Two bosons and an impurity in a one-dimensional trap

Two identical bosons A of mass 1 and an atom B of mass 4 move on a continuous line, each in a harmonic trap with ħ = ω = 1. Pairs repel by gδ(x − x′), with g(AA) = 10 and g(AB) = 1. E is the second level of odd parity of the internal motion, without the centre of mass's ½.

Bounds are rounded outwards (lower ones down, upper ones up). Gaps come from the printed numbers.

In mass-scaled coordinates this is a plane oscillator, where a pair of reduced mass μ makes a δ line of strength γ = g√μ: 10√(1/2) = 7.0711 for AA and 1√(4/5) = 0.89443 for AB. Each ordering fills a wedge of angle φ, with cos²φ = (1/2) × (4/5)/1² = 2/5 (50.768°) for AAB and cos²φ = (4/5) × (4/5)/4² = 1/25 (78.463°) for ABA. Free levels are 2, 4, 4, 6, 6, 6, 8, 8, …, and hard cores on all three pairs give 1 + 360°/78.463° in ABA, so 4 ≤ E ≤ 5.589.

In the free states with (3, 0) and (1, 2) quanta along and across AA, √π V = 7.0711 × [[1, 0], [0, 1/2]] + 2 × 0.89443 × [[7/25, 0], [0, 14/25]] ≈ [[7.572, 0], [0, 4.537]], with eigenvalues 4.537 and 7.572, so first order estimates 4 + 4.537/√π = 6.560, beyond even the hard-core value.

Weinstein weakens each line by letting it act on only n Hermite modes. With G their free resolvent, each negative eigenvalue of 1/γ + G(ε) is a level lifted above ε. Take ε = 4.25 and the mode x exp(−x²/2), which leaves 2.75 for the motion across. On one line G = Γ(−1.125)/2Γ(−0.625) = −1.0215. Between lines whose directions differ by θ, √π G = Σⱼ C(2j, j) 4⁻ʲ cos²ʲ⁻¹θ (cos²θ − 2j sin²θ)/(2j + 2 − ε):
AA and AB, θ = 50.768°: √(2/5) × [−1/2.25 + (2/5)/0.25 − (3/10)/1.75 − (4/25)/3.75 − (77/1000)/5.75 + …], so the whole series gives G = 0.3286
AB and the other AB, θ = 180° − 78.463°: −√(1/25) × [−1/2.25 + (47/50)/0.25 − (57/1000)/1.75 − 0.00286/3.75 − 0.000134/5.75 + …], so G = −0.3704.
On AA and the normalized sum of the AB modes (whose coupling to AA gains √2), 1/γ + G = [[0.1414 − 1.0215, 0.4647], [0.4647, 1.1180 − 1.0215 − 0.3704]], with eigenvalues −1.13 and −0.022. Of three free levels under 4.25, one can stay, so E ≥ 4.25. At 4.3, [[−0.682, 0.332], [0.332, −0.006]] lifts one of three, too few.

Rayleigh–Ritz with polynomials in each wedge's polar coordinates gives upper bounds. Gaps are relative to the shift from 4, about 0.949.
n | trial functions | lower | upper | gap | time
1 | hard cores | 4.25 | 5.59 | 141% | 80 ms
2 | 12 | 4.94 | 5.38 | 46% | 90 ms
4 | 40 | 4.948521 | 4.948558 | 0.0039% | 0.098 s
8 | 84 | 4.94852495 | 4.94852522 | 2.8×10⁻⁵% | 0.14 s
So 4.94852495 ≤ E ≤ 4.94852522. Eight modes give 4.226 without AA (whose trial ⟨V⟩ is 0.117) and 4.777 without AB (whose trial ⟨V⟩ is 0.128).

The same methods enclose the other low levels of this symmetry.
level | free | bounds (lower at n = 8) | all cores hard
lowest | 2 | [3.364708, 3.364775] | 1 + 180°/50.768° ≈ 4.546 in AAB
third | 4 | [5.28608, 5.28636] | 3 + 180°/50.768° ≈ 6.546 in AAB
fourth | 6 | [6.882496, 6.882497] | 3 + 360°/78.463° ≈ 7.588 in ABA
fifth | 6 | [7.029333, 7.029338] | 1 + 360°/50.768° ≈ 8.091 in AAB
sixth | 6 | [7.22536, 7.22609] | 5 + 180°/50.768° ≈ 8.546 in AAB

Scaling all couplings:
g(AA), g(AB) | lower at n = 16 | upper
1, 0.1 | 4.2368589 | 4.2368592
5, 0.5 | 4.7527417 | 4.7527422
20, 2 | 5.1056504 | 5.1056509
100, 10 | 5.4208373 | 5.4208375